24 free fermions in an undecomino

· · A B · ·
C D E F G H
· I J K · ·

A to K are unit squares. Spinless fermions fill the lowest 24 levels λₙ of the continuum −∇² in their union, which has hard walls. Bound each level and the total energy. Which particle numbers close a shell?

Bounds, including those on the gaps between levels, are rounded outwards (lower ones down, upper ones up). Gaps and percentages come from the printed bounds.

With area 11, the Li–Yau bound on the sum is 2π×24²/11 ≥ 329.0. Cutting the region into rectangles, and freeing each side that isn't entirely wall, lowers every level. A rectangle's levels are π² times the sum of (half-waves/length)² along x and y:

piece | size | hard on | levels/π²
AB | 2×1 | left, right, top | (1/2)² + (1/2)² = 1/2; 1 + (1/2)² = 5/4; (1/2)² + (3/2)² = 5/2; (3/2)² + (1/2)² = 5/2; too high: 1 + (3/2)² = 13/4
C | 1×1 | left, bottom, top | (1/2)² + 1 = 5/4; too high: (3/2)² + 1 = 13/4
DEFIJK | 3×2 | bottom | 0 + (1/4)² = 1/16; (1/3)² + (1/4)² = 25/144; (2/3)² + (1/4)² = 73/144; 0 + (3/4)² = 9/16; (1/3)² + (3/4)² = 97/144; (2/3)² + (3/4)² = 145/144; 1 + (1/4)² = 17/16; 0 + (5/4)² = 25/16; 1 + (3/4)² = 25/16; (1/3)² + (5/4)² = 241/144; (4/3)² + (1/4)² = 265/144; (2/3)² + (5/4)² = 289/144; (4/3)² + (3/4)² = 337/144; 1 + (5/4)² = 41/16; (5/3)² + (1/4)² = 409/144; 0 + (7/4)² = 49/16; too high: (1/3)² + (7/4)² = 457/144
GH | 2×1 | right, bottom, top | (1/4)² + 1 = 17/16; (3/4)² + 1 = 25/16; (5/4)² + 1 = 41/16; too high: (1/4)² + 2² = 65/16

Hard partitions raise every level:

piece | size | levels/π²
ABEFJK | 2×3 | (1/2)² + (1/3)² = 13/36; (1/2)² + (2/3)² = 25/36; 1 + (1/3)² = 10/9; (1/2)² + 1 = 5/4; 1 + (2/3)² = 13/9; 1 + 1 = 2; (1/2)² + (4/3)² = 73/36; (3/2)² + (1/3)² = 85/36; (3/2)² + (2/3)² = 97/36; 1 + (4/3)² = 25/9; (1/2)² + (5/3)² = 109/36; (3/2)² + 1 = 13/4; 1 + (5/3)² = 34/9; (3/2)² + (4/3)² = 145/36; 2² + (1/3)² = 37/9; (1/2)² + 2² = 17/4; too high: 2² + (2/3)² = 40/9
C | 1×1 | 1 + 1 = 2; too high: 1 + 2² = 5
DI | 1×2 | 1 + (1/2)² = 5/4; 1 + 1 = 2; 1 + (3/2)² = 13/4; 2² + (1/2)² = 17/4; too high: 1 + 2² = 5
GH | 2×1 | (1/2)² + 1 = 5/4; 1 + 1 = 2; (3/2)² + 1 = 13/4; (1/2)² + 2² = 17/4; too high: 1 + 2² = 5

Crouzeix–Raviart levels μₙ on triangles of diameter at most h give 1/λₙ ≤ 1/μₙ + (0.1893h)² (Liu). This proves λ₃₀ ≥ 43, which lets the Lehmann–Goerisch method turn 29 piecewise polynomial Ritz functions into lower bounds. Level by level, there are four lower bounds and two upper ones:

n | ≥ cut | ≥ enclosing 6×3 box | ≥ Liu | ≥ Lehmann | ≤ Ritz | ≤ partitioned
1 | 0.61 | 1.37 | 2.55 | 2.5640 | 2.5641 | 3.57
2 | 1.71 | 2.19 | 5.18 | 5.2127 | 5.2128 | 6.86
3 | 4.93 | 3.56 | 6.84 | 6.8804 | 6.8805 | 10.97
4 | 5.00 | 4.66 | 9.08 | 9.1702 | 9.1704 | 12.34
5 | 5.55 | 5.48 | 10.68 | 10.7493 | 10.7494 | 12.34
6 | 6.64 | 5.48 | 11.40 | 11.4734 | 11.4735 | 12.34
7 | 9.93 | 6.85 | 12.39 | 12.4593 | 12.4594 | 14.26
8 | 10.48 | 7.95 | 14.25 | 14.3556 | 14.3557 | 19.74
9 | 10.48 | 8.77 | 15.15 | 15.2668 | 15.2669 | 19.74
10 | 12.33 | 10.14 | 15.79 | 15.9060 | 15.9062 | 19.74
11 | 12.33 | 10.96 | 19.30 | 19.4942 | 19.4943 | 19.74
12 | 15.42 | 10.96 | 19.38 | 19.5548 | 19.5549 | 20.02
13 | 15.42 | 11.24 | 19.60 | 19.7392 | 19.7393 | 23.31
14 | 15.42 | 12.33 | 22.82 | 23.0799 | 23.0800 | 26.60
15 | 16.51 | 14.25 | 23.77 | 24.0409 | 24.0411 | 27.42
16 | 18.16 | 14.25 | 25.24 | 25.5487 | 25.5490 | 29.89
17 | 19.80 | 14.53 | 26.74 | 27.0496 | 27.0500 | 32.08
18 | 23.09 | 16.72 | 27.80 | 28.1417 | 28.1420 | 32.08
19 | 24.67 | 17.82 | 29.52 | 29.9088 | 29.9092 | 32.08
20 | 24.67 | 17.82 | 29.61 | 29.9988 | 29.9993 | 37.29
21 | 25.29 | 18.64 | 32.65 | 33.0800 | 33.0811 | 39.76
22 | 25.29 | 18.64 | 34.46 | 34.9719 | 34.9739 | 40.58
23 | 28.03 | 19.73 | 34.60 | 35.1545 | 35.1565 | 41.95
24 | 30.22 | 20.01 | 36.26 | 36.8885 | 36.8915 | 41.95

Below, bracketing sums the cut and partitioned columns, and the finer Liu row and the last row sum theirs. The other rows are separate runs. Rows with a polynomial degree use Lehmann–Goerisch and Ritz, on meshes that are plain or graded towards the re-entrant corners. Liu's totals are compared with the last upper bound.

method | size | total ≥ | total ≤ | gap/upper | time
bracketing | 4 and 4 pieces | 361 | 577 | 37% | –
Liu, h = 0.35 | 492 edges | 418.9 | – | 15% | 0.1 s
Liu, h = 0.088 | 8304 edges | 485.0 | – | 1.2% | 1.6 s
degree 2 | 141 functions | no bound, as Ritz value 29 is 46.60 | 520.7 | – | 20 ms
degree 3 | 343 functions | 451 | 493 | 8.5% | 50 ms
degree 3, graded | 751 functions | 461 | 493 | 6.5% | 0.1 s
degree 5, graded | 3331 functions | 490.689 | 490.701 | 0.0024% | 0.4 s

With λ₂₅ ≥ 40.0291, the lower bounds' mean spacing is 1.56. The widest proved gaps follow ten particles (at least 3.58, or 2.3 spacings), 13 particles (at least 3.34, or 2.1 spacings) and 24 particles (at least 3.13, or 2.0 spacings). Even the narrowest, after eleven particles, is at least 0.060, so all 24 levels are simple.